Eleven strictly correlated electrons in a dome-shaped dot

In the continuous plane, eleven electrons have a density ρ ∝ (1 − r²/4)³ for r < 2. Pairs at distance d repel with w = 1/d − 1/√(d² + 4). V is the least mean repulsion of any plan, a joint distribution of the 11 positions with density ρ.

Bounds on V are rounded outwards (lower ones down, upper ones up), and percentages come from the printed numbers unless stated otherwise.

A first bound uses only ∫r²ρ = 11·0.8 = 8.8. As Σ_{i<j} d² = 11Σ|r_i|² − |Σr_i|², the mean d² of the 55 pairs is at most (1/5)·8.8 = 1.76, and since w is falling and convex in d², V is at least 55 times w at that d²: V ≥ 18.5.

Upper bounds. The mean number N(r) within r is 1, 2, … at r = 0.307, 0.442, 0.553, 0.654, 0.750, 0.846, 0.945, 1.05, 1.18, 1.34. Cut ρ into 2200 thin annuli of equal weight, deal them into 200 equally likely configurations, optimize each one's angles and rotate it at random. Placing electrons at N(r) = t, 1 + t, 2 + t, … for 0 < t < 1 gives V ≤ 30.001, the zigzag t, 2 − t, 2 + t, 4 − t, 4 + t, … gives 29.876, and annealing the deal gives 29.817 (10 s).

Lower bounds. Suppose w ≥ g = u(r) + u(r′) + Σ_{l≤L} K_l(r, r′) cos lθ at all radii and mutual angles θ, where each kernel K_l is positive semidefinite. Summed over all pairs and self-pairs, its term is a sum of squared multipole moments, which average at least those of ρ (zero for l > 0). So V ≥ 10∫ρu + ½∬ρρK₀ − ½Σ∫ρK_l(r, r). A semidefinite program finds g in 20 radial splines, and interval arithmetic checks it everywhere, lowering it slightly where needed. Gaps to the best plan are relative to its repulsion:
L | unknowns | V ≥ | gap | time | g at r = r′ = 0.8
0 | 210 | 16.544 | 45% | 4 s | 0.235
1 | 420 | 24.805 | 17% | 7 s | 0.443 + 0.306 cos θ
2 | 630 | 28.062 | 5.9% | 8 s | 0.587 + 0.520 cos θ + 0.168 cos 2θ
3 | 840 | 29.301 | 1.7% | 8 s | 0.681 + 0.664 cos θ + 0.275 cos 2θ + 0.089 cos 3θ
4 | 1050 | 29.695 | 0.41% | 10 s | 0.738 + 0.750 cos θ + 0.346 cos 2θ + 0.140 cos 3θ + 0.040 cos 4θ
6 | 1470 | 29.779 | 0.13% | 16 s | 0.771 + 0.802 cos θ + 0.388 cos 2θ + 0.172 cos 3θ + 0.064 cos 4θ + 0.016 cos 5θ
8 | 1890 | 29.780 | 0.12% | 20 s | 0.770 + 0.802 cos θ + 0.388 cos 2θ + 0.172 cos 3θ + 0.064 cos 4θ + 0.016 cos 5θ + 0.001 cos 8θ
Terms of g under 0.0005 in size are left out.

So 29.780 ≤ V ≤ 29.817. What follows is uncertified. In the best plan, multipole fluctuations account for 4% of the unrounded gap (l = 0), 16% (l = 1), 4% (l = 2), 5% (l = 3), 5% (l = 4) and 3% (l = 6). The rest is any other l, w − g on the plan's pairs, and discretization.

The bound's derivative approximates the Kantorovich potential v = δV/δρ; a trap −v would balance the repulsion. The last three columns are averages over the best plan, for an electron at r and for the count within r:
r | N(r) | ρ | v − v(1.6) | outward force | distance to nearest neighbour | count's variance
0.14 | 0.21 | 3.5 | 7.15 | 2.1 | 0.56 | 0.17
0.24 | 0.62 | 3.4 | 6.91 | 2.9 | 0.57 | 0.24
0.4 | 1.66 | 3.1 | 6.31 | 4.6 | 0.57 | 0.23
0.53 | 2.78 | 2.8 | 5.65 | 5.7 | 0.58 | 0.29
0.64 | 3.86 | 2.5 | 4.99 | 6.2 | 0.58 | 0.64
0.75 | 5.00 | 2.2 | 4.28 | 6.6 | 0.61 | 0.80
0.85 | 6.04 | 1.9 | 3.62 | 6.6 | 0.66 | 0.06
0.96 | 7.14 | 1.6 | 2.91 | 6.2 | 0.70 | 0.67
1.1 | 8.40 | 1.2 | 2.09 | 5.5 | 0.74 | 0.88
1.2 | 9.15 | 0.92 | 1.56 | 4.9 | 0.77 | 0.14
1.4 | 10.26 | 0.46 | 0.683 | 3.9 | 0.87 | 0.19
1.6 | 10.82 | 0.16 | 0 | 3.0 | 1.0 | 0.15

How closely the rounded series for g follow w at r = r′ = 0.8:
θ | w | L = 1 | L = 2 | L = 4 | L = 8
15° | 4.291 | 0.739 | 1.235 | 1.881 | 2.038
30° | 1.925 | 0.708 | 1.121 | 1.541 | 1.612
45° | 1.155 | 0.659 | 0.955 | 1.129 | 1.141
60° | 0.786 | 0.596 | 0.763 | 0.780 | 0.781
75° | 0.577 | 0.522 | 0.576 | 0.553 | 0.567
90° | 0.449 | 0.443 | 0.419 | 0.432 | 0.447
105° | 0.366 | 0.364 | 0.307 | 0.363 | 0.364
120° | 0.311 | 0.290 | 0.243 | 0.310 | 0.307
150° | 0.251 | 0.178 | 0.221 | 0.241 | 0.251
180° | 0.235 | 0.137 | 0.235 | 0.234 | 0.233

Each program's dual is a relaxed pair distribution. In any plan 11 + 2⟨Σ_{i<j} cos lθ⟩ is a mean square, but these distributions need to keep it nonnegative only for l ≤ L:
l | L = 1 | L = 2 | L = 4 | L = 8 | plan
1 | 0.5 | 0.1 | 0.2 | 0.2 | 0.2
2 | −94 | 1.8 | 0.2 | 0.3 | 0.2
3 | 40 | −83 | 3 | 2.0 | 1.2
4 | 102 | 48 | 5 | 7 | 8
5 | −31 | 17 | −36 | 1.8 | 2.0
6 | −62 | 79 | 66 | 4 | 2.4

Some of the plan's configurations, as radii and angles from the outermost, with their repulsion before rounding:
1.3 at 0°, 1.2 at 78°, 1.2 at 154°, 1.1 at 286°, 1.0 at 221°, 0.67 at 39°, 0.62 at 111°, 0.62 at 330°, 0.51 at 181°, 0.49 at 259°, 0.097 at 46°: repulsion 29.5
1.5 at 0°, 1.3 at 171°, 1.1 at 290°, 0.98 at 232°, 0.94 at 82°, 0.72 at 129°, 0.71 at 34°, 0.62 at 336°, 0.52 at 188°, 0.41 at 268°, 0.17 at 76°: repulsion 29.8
1.6 at 0°, 1.2 at 178°, 1.1 at 288°, 0.94 at 82°, 0.90 at 233°, 0.76 at 130°, 0.74 at 33°, 0.66 at 337°, 0.46 at 186°, 0.38 at 275°, 0.22 at 74°: repulsion 29.9
1.7 at 0°, 1.2 at 180°, 1.1 at 73°, 0.97 at 279°, 0.85 at 126°, 0.79 at 230°, 0.74 at 329°, 0.69 at 23°, 0.43 at 176°, 0.35 at 80°, 0.26 at 285°: repulsion 29.8
1.5 at 0°, 1.2 at 165°, 1.0 at 262°, 0.99 at 58°, 0.87 at 112°, 0.83 at 312°, 0.80 at 215°, 0.60 at 4°, 0.44 at 164°, 0.33 at 72°, 0.29 at 271°: repulsion 30.1